Is the CCSD density matrix that of any state? H₂GeAsH with its H1–Ge–As–H3 dihedral at 90°, (8e, 8o)

The model geometry is planar Cs, with these bond lengths in Å: Ge–As 2.23; Ge–H1 1.54; Ge–H2 1.54; As–H3 1.53. Angles: H1–Ge–As 122°, H2–Ge–As 127°, H3–As–Ge 90°. Dihedral: H1–Ge–As–H3 180°. From there the two halves turn rigidly about Ge–As, until the dihedral H1–Ge–As–H3 is 90°. H is the Coulomb Hamiltonian of 8 electrons in the 8 natural orbitals of a singlet CASSCF/cc-pVDZ solution, with 30 inner orbitals kept full. This finite model is defined by its integrals in double precision, and its lower bounds say nothing about the continuum.

Orbitals (main atomic weights):
1: σ(Ge–As, Ge–H); Ge 4s 55%, As 4p 25%
2: σ(Ge–As, Ge–H2); Ge 4p 39%, As 4p 28%, H2 1s 15%
3: σ(Ge–H); Ge 4p 44%, H2 1s 27%
4: nonbonding; As 4p 48%, Ge 4p 47%
5: nonbonding; Ge 4p 49%, As 4p 46%
6: σ*(Ge–As, Ge–H); Ge 4s 42%, H2 1s 20%, H1 1s 17%
7: σ*(Ge–H); Ge 4p 54%, H1 1s 23%
8: σ*(Ge–As); Ge 4p 51%, As 4p 23%

The determinant Φ with occupations |22220000⟩ lies at −4311.1081 hartree. E is H's lowest singlet eigenvalue, in millihartree (mEh) from there, and −E will be called the correlation energy. Which positivity conditions do the CCSD moments break, and does that take the CCSD energy below E?

Energy bounds are rounded outwards (lower ones down, upper ones up), and the Hartree–Fock, MP2, CCSD and CCSD(T) energies towards E. The bounds' gaps, and the percentages that follow, come from the printed numbers.

⟨H⟩ is linear in the one- and two-electron density matrices (the moments), so its minimum under conditions that every state obeys is a lower bound, here certified in interval arithmetic. The minimizing moments are called the optimum. With annihilators a, occupations n = a†a and their total N, ⟨B†B⟩ ≥ 0 for any linear combination B of monomials aa (D), a†a† (Q) or a†a (G). For aaa (T1) or a†aa (T2), the three-electron terms cancel in ⟨B†B + BB†⟩ ≥ 0. The moments are spin-invariant, and obey the sum rules ⟨X(N − 8)⟩ = ⟨XS_z⟩ = 0 for X = 1 or a†a.

Full CI (1,764 singlet functions) gives a state Ψ with the leading weights |22220000⟩ 0.490, |22202000⟩ 0.461, |12211100⟩ 0.0090, |21211001⟩ 0.0028, |21120110⟩ 0.0027, |22111010⟩ 0.0026. Ψ proves E ≤ −120.510 and is numerically exact, so a lower bound's gap to that is its own slack. MP2, CCSD (iterated from the CISD amplitudes) and CCSD(T) are floating-point values for the same H, on the restricted Hartree–Fock solution that Φ relaxes to. Its HOMO–LUMO gap is 0.21 hartree. In mEh from Φ, it lies at −33.578, MP2 at −65.430, CCSD at −116.669 and CCSD(T) at −1341.318. Counted from Hartree–Fock, as is usual, the correlation energy would be only 86.932 mEh, and the shares of −E below would be 1.4 times as large.

The CCSD moments are symmetrized matrix elements between its left (Λ) and right states. They obey the sum rules and give its energy, but since the two states differ, squares need not be positive. Like the optima, they are uncertified. In this selection, n with no arrow counts both spins, and S is an orbital's spin.
rounded mean of | Ψ | CCSD | DQG+T1+T2 | DQG
n₁ | 1.977 | 1.978 | 1.977 | 1.966
n₂ | 1.973 | 1.977 | 1.972 | 1.965
n₃ | 1.966 | 1.969 | 1.966 | 1.960
n₄ | 1.030 | −0.218 | 1.031 | 1.045
n₅ | 0.970 | 2.220 | 0.969 | 0.956
n₆ | 0.044 | 0.039 | 0.045 | 0.051
n₇ | 0.023 | 0.021 | 0.023 | 0.030
n₈ | 0.016 | 0.015 | 0.017 | 0.027
a†₅↑a†₅↓a₄↓a₄↑ | −0.490 | −0.562 | −0.490 | −0.470
a†₆↑a†₆↓a₃↓a₃↑ | −0.066 | −0.064 | −0.066 | −0.070
a†₆↑a†₆↓a₂↓a₂↑ | −0.055 | −0.055 | −0.056 | −0.066
S₆·S₇ | −0.007 | −0.006 | −0.007 | −0.009
S₂·S₃ | −0.006 | −0.005 | −0.006 | −0.008

An eigenvalue is the least value of a condition's mean square over B with coefficients of norm 1. For the CCSD moments:
condition | eigenvalue | its operator B
D | −0.59 | 0.81 a₄↓a₄↑ − 0.40 a₅↓a₄↑ + 0.40 a₅↑a₄↓ + 0.11 a₅↓a₅↑ + …
Q | −0.60 | 0.81 a†₅↑a†₅↓ + 0.40 a†₄↑a†₅↓ − 0.40 a†₄↓a†₅↑ + 0.11 a†₄↑a†₄↓ + …
G | −1.3 | 0.40 n₄↑ + 0.40 n₄↓ − 0.34 a†₅↑a₄↑ − 0.34 a†₅↓a₄↓ − 0.30 n₅↑ + …
T1 | −0.70 | 0.67 a₆↑a₅↓a₅↑ + 0.43 a₈↑a₅↓a₅↑ + 0.29 a₆↑a₅↓a₄↑ − 0.27 a₆↑a₅↑a₄↓ + 0.18 a₈↑a₅↓a₄↑ + …
T2 | −1.3 | 0.26 n₄↓a₆↑ + 0.25 n₄↑a₆↑ − 0.23 a†₅↓a₄↓a₂↑ − 0.22 a†₅↑a₄↑a₂↑ − 0.21 n₅↓a₆↑ + …

CCSD violates D, for example on orbital 4 [nonbonding]. For B = a₄↓a₄↑, B†B = n₄↑n₄↓ has the mean 0.506 in Ψ, but −0.149 in CCSD.

CCSD violates Q, for example on orbital 5 [nonbonding]. For B = a†₅↑a†₅↓, B†B = (1−n₅↑)(1−n₅↓) = 1 − n₅↑ − n₅↓ + n₅↑n₅↓ has the mean 0.506 in Ψ, but −0.150 in CCSD.

CCSD violates G, for example on orbitals 4, 5 [nonbonding]. Take B₁ = n₄↑ and B₂ = a†₅↓a₄↓.
rounded mean of | Ψ | CCSD
B₁†B₁ = n₄↑ | 0.515 | −0.109
B₂†B₂ = n₄↓(1−n₅↓) = n₄↓ − n₄↓n₅↓ | 0.509 | −0.115
B₁†B₂ = n₄↑a†₅↓a₄↓ | 0.006 | 0.367
The last column's −0.115 for B₂ is already impossible, and the cross term makes it worse. For B = B₁ − B₂, ⟨B†B⟩ = −0.109 − 0.115 − 2×0.367 = −0.958, against 1.012 in Ψ.

CCSD violates T1, for example on orbitals 5 [nonbonding] and 6 [σ*(Ge–As, Ge–H)]. For B = a₆↑a₅↓a₅↑ (braces are anticommutators), {B†, B} = n₅↑n₅↓n₆↑ + (1−n₅↑)(1−n₅↓)(1−n₆↑) = 1 − n₅↑ − n₅↓ − n₆↑ + n₅↑n₅↓ + n₅↑n₆↑ + n₅↓n₆↑ has the mean 0.506 in Ψ, but −0.183 in CCSD.

CCSD violates T2, for example on orbitals 3 [σ(Ge–H)] and 4, 5 [nonbonding]. Take B₁ = n₄↑a₃↑ and B₂ = a†₅↓a₄↓a₃↑.
rounded mean of | Ψ | CCSD
{B₁†, B₁} = n₃↑n₄↑ + (1−n₃↑)n₄↑ = n₄↑ | 0.515 | −0.109
{B₂†, B₂} = n₃↑n₄↓(1−n₅↓) + (1−n₃↑)(1−n₄↓)n₅↓ | 0.508 | −0.147
{B₁†, B₂} = [n₃↑n₄↑ + (1−n₃↑)n₄↑]a†₅↓a₄↓ = n₄↑a†₅↓a₄↓ | 0.006 | 0.367
The last column's −0.147 for B₂ is already impossible, and the cross term makes it worse. For B = B₁ − B₂, ⟨B†B + BB†⟩ = −0.109 − 0.147 − 2×0.367 = −0.990, against 1.011 in Ψ.

The lower bounds L are:
conditions | L | gap over −E | seconds
DQ | −281.791 | 134% | 0.7
DQG | −136.056 | 13% | 0.7
DQG+T1 | −125.484 | 4.1% | 2.3
DQG+T1+T2 | −120.889 | 0.31% | 19
Each comes with an identity ⟨H⟩ − L = a sum of squares, which holds for any moments that obey the sum rules. Split by condition, the certificates found give, in mEh:
certificate | moments | D | Q | G | T1 | T2 | rounding | ⟨H⟩ − L
DQ | Ψ | 71.070 | 90.210 | – | – | – | 0.001 | 161.281
DQ | CCSD | 71.221 | 93.901 | – | – | – | 0.000 | 165.122
DQG | Ψ | 2.282 | 2.585 | 10.677 | – | – | 0.002 | 15.546
DQG | CCSD | 2.243 | 2.997 | 14.147 | – | – | 0.000 | 19.387
DQG+T1 | Ψ | 0.158 | 0.259 | 1.248 | 3.308 | – | 0.001 | 4.974
DQG+T1 | CCSD | 0.125 | 0.127 | 3.495 | 5.069 | – | −0.001 | 8.815
DQG+T1+T2 | Ψ | 0.004 | 0.017 | 0.017 | 0.024 | 0.317 | 0.000 | 0.379
DQG+T1+T2 | CCSD | 0.112 | 0.278 | 0.544 | −0.797 | 4.083 | 0.000 | 4.220

CCSD is at least 3.841 mEh above E (about 3.2% of −E), although no state has its moments. DQ already shows that CCSD(T) is below E, and DQG+T1+T2 puts it at least 1220.429 mEh below (about 1013% of −E). MP2 is at least 55.080 mEh above E (about 46% of −E).